Ground-state bootstrap of three coupled Kerr oscillators with three-photon driving

Bosonic modes a, b and c have, with no cut-off on the number of quanta,
  H = a†²a² + a†a + 0.5b†²b² − 2b†b + c†²c² + 2c†c − (c†³ + c³) + 0.25(a†b†a + a†ab) − (a†²c + c†a²).
Bound its lowest eigenvalue E₀ on both sides.

Bounds are rounded outwards (lower ones down, upper ones up). Widths, growth factors and percentages come from the printed numbers.

H conserves a†a + 2c†c modulo 6. Means are taken in a ground state, averaged over all phase rotations that fix H and complex conjugation, so they are real. The equations of motion are
  [a, H] = 2a†a² − 2a†c + 0.25b†a + 0.25ab + a
  [b, H] = b†b² + 0.25a†a − 2b
  [c, H] = 2c†c² − a² − 3c†² + 2c
Stationarity, ⟨[O, H]⟩ = 0, gives
  O = b: ⟨b†b²⟩ + 0.25⟨a†a⟩ − 2⟨b⟩ = 0
  O = b²: 2⟨b†b³⟩ + 0.5⟨a†ab⟩ − 3⟨b²⟩ = 0
  O = c³: 6⟨c†c⁴⟩ − 3⟨a²c²⟩ − 9⟨c†²c²⟩ + 12⟨c³⟩ − 18⟨c†c⟩ − 6 = 0
  O = a†ab: ⟨a†b†ab²⟩ + 0.25⟨a†²a²⟩ + 2⟨c†a²b⟩ − 2⟨b†c†a²⟩ − 2⟨a†ab⟩ + 0.25⟨a†a⟩ = 0
  O = c†a²: 4⟨a†c†a³⟩ − 2⟨c†²a²c⟩ + ⟨a†²a²⟩ + 0.5⟨c†a²b⟩ + 0.5⟨b†c†a²⟩ + 3⟨a²c²⟩ − 4⟨a†c†ac⟩ + 2⟨c†a²⟩ − 2⟨c†c⟩ = 0
No operator lowers the ground energy, so ⟨O†[H, O]⟩ ≥ 0:
  O = a: −2⟨a†²a²⟩ + 2⟨c†a²⟩ − 0.5⟨a†ab⟩ − ⟨a†a⟩ ≥ 0
  O = a†: 2⟨a†²a²⟩ − 2⟨c†a²⟩ + 0.5⟨a†ab⟩ + 5⟨a†a⟩ + 0.5⟨b⟩ + 1 ≥ 0
  O = b: −⟨b†²b²⟩ − 0.25⟨a†ab⟩ + 2⟨b†b⟩ ≥ 0
  O = b†: ⟨b†²b²⟩ + 0.25⟨a†ab⟩ − 2 ≥ 0
  O = a†a: 4⟨c†a²⟩ ≥ 0
  O = a†b: 2⟨a†²b†a²b⟩ − ⟨a†b†²ab²⟩ − 0.25⟨a†²a²b⟩ − 2⟨b†c†a²b⟩ + 0.5⟨a†b†ab²⟩ + 7⟨a†b†ab⟩ − ⟨b†²b²⟩ − 0.5⟨a†ab⟩ + 0.5⟨b†b²⟩ + 3⟨b†b⟩ ≥ 0

For a short certificate, H equals −4.1 + Σ v†Gv, where the positive pivots of G's Gaussian elimination show that it is a sum of squares:
  v = (c†c, b†b, a†a, 1), G = [0.01284, 0, 0, −0.029398; 0, 0.5, −0.047445, −1.25; 0, −0.047445, 0.006095, 0.1184545; −0.029398, −1.25, 0.1184545, 3.212424], pivots ≈ 0.013, 0.50, 0.0016, 0.020
    v†Gv = 0.006095a†²a² − 0.09489a†b†ab + 0.5b†²b² + 0.01284c†²c² + 0.243004a†a − 2b†b − 0.045956c†c + 3.212424
  v = (c², a†², c†), G = [0.981146, −0.07459, −0.91867; −0.07459, 0.006824, 0.069; −0.91867, 0.069, 0.8619], pivots ≈ 0.98, 0.0012, 0.0011
    v†Gv = 0.006824a†²a² − 0.07459(a†²c†² + a²c²) + 0.981146c†²c² + 0.069(a†²c + c†a²) − 0.91867(c†³ + c³) + 0.027296a†a + 0.8619c†c + 0.875548
  v = (ab, a), G = [0.09489, 0.25; 0.25, 0.7297], pivots ≈ 0.095, 0.071
    v†Gv = 0.09489a†b†ab + 0.25(a†b†a + a†ab) + 0.7297a†a
  v = (a², c†², c), G = [0.987081, 0.07459, −1.069; 0.07459, 0.006014, −0.08133; −1.069, −0.08133, 1.16], pivots ≈ 0.99, 3.8×10⁻⁴, 0.0015
    v†Gv = 0.987081a†²a² + 0.07459(a†²c†² + a²c²) + 0.006014c†²c² − 1.069(a†²c + c†a²) − 0.08133(c†³ + c³) + 1.184056c†c + 0.012028
So E₀ ≥ −4.1. With squares only, the optimum has ⟨(b†b − 2)(b†b − 3)⟩ = −0.24, which no whole number of quanta allows. Imposing the sign of such products, near the mean numbers that diagonalization gives for the Kerr modes and their total, closes 36% of its distance from the best upper bound found below.

By themselves, squares O†O with O above degree 2 add nothing, since their leading terms can't cancel. They count in the rows that impose both ⟨O†O⟩ ≥ 0 and ⟨O†[H, O]⟩ ≥ 0, which do not use the products. The table has the least and greatest ⟨H⟩ that the constraints allow, for all O up to a degree, from exactly checked semidefinite duals. The width between them is relative to 1.75, the best upper bound's gain over the best coherent state, whose energy is about −2.

constraints | free moments | lower | upper | width | seconds
squares only | 26 | −3.963 | none | — | 0.09
squares and such products | 26 | −3.888 | none | — | 0.2
both, degree 2 | 48 | −3.963 | −1.21 | 1.6 | 0.2
both, degree 3 | 166 | −3.91 | −3.21 | 0.40 | 3
both, degree 4 | 420 | −3.7626 | −3.53 | 0.13 | 87

A trial state with 18 oscillator states a mode gives E₀ ≤ −3.7547. With constraints left out at degree 3, each bound's distance from the opposite end of the best interval, [−3.7626, −3.7547], grows by the factor in brackets:

restriction | lower | upper
O above degree 2 only annihilates | −3.96 (×1.3) | −1.26 (×4.5)
O above degree 2 has at most one creation operator | −3.94 (×1.2) | −1.34 (×4.4)
no O above degree 2 mixes modes | −3.96 (×1.3) | −3.02 (×1.3)
⟨O†[H, O]⟩ ≥ 0 only to degree 2, stationarity kept | −3.91 (×1.0) | −1.38 (×4.3)
⟨O†O⟩ only to degree 2 | −3.963 (×1.3) | −3.02 (×1.3)

With ⟨H⟩ at most the trial state's energy, the constraints bound other means, beside uncertified values.

mean of | certified at degree 3 | an optimum with squares only
a†a | [0.02, 0.59] | 0.22
b†b | [2.00, 3.00] | 2.53
c†c | [0.25, 1.10] | 0.78
a†²a² | [0.02, 0.78] | 0.60
a†b†ab | [0.02, 1.6] | 0.64

The best coherent state, rounded to a = 0, b = 1.4 and c = 0, gives E₀ ≤ −1.999.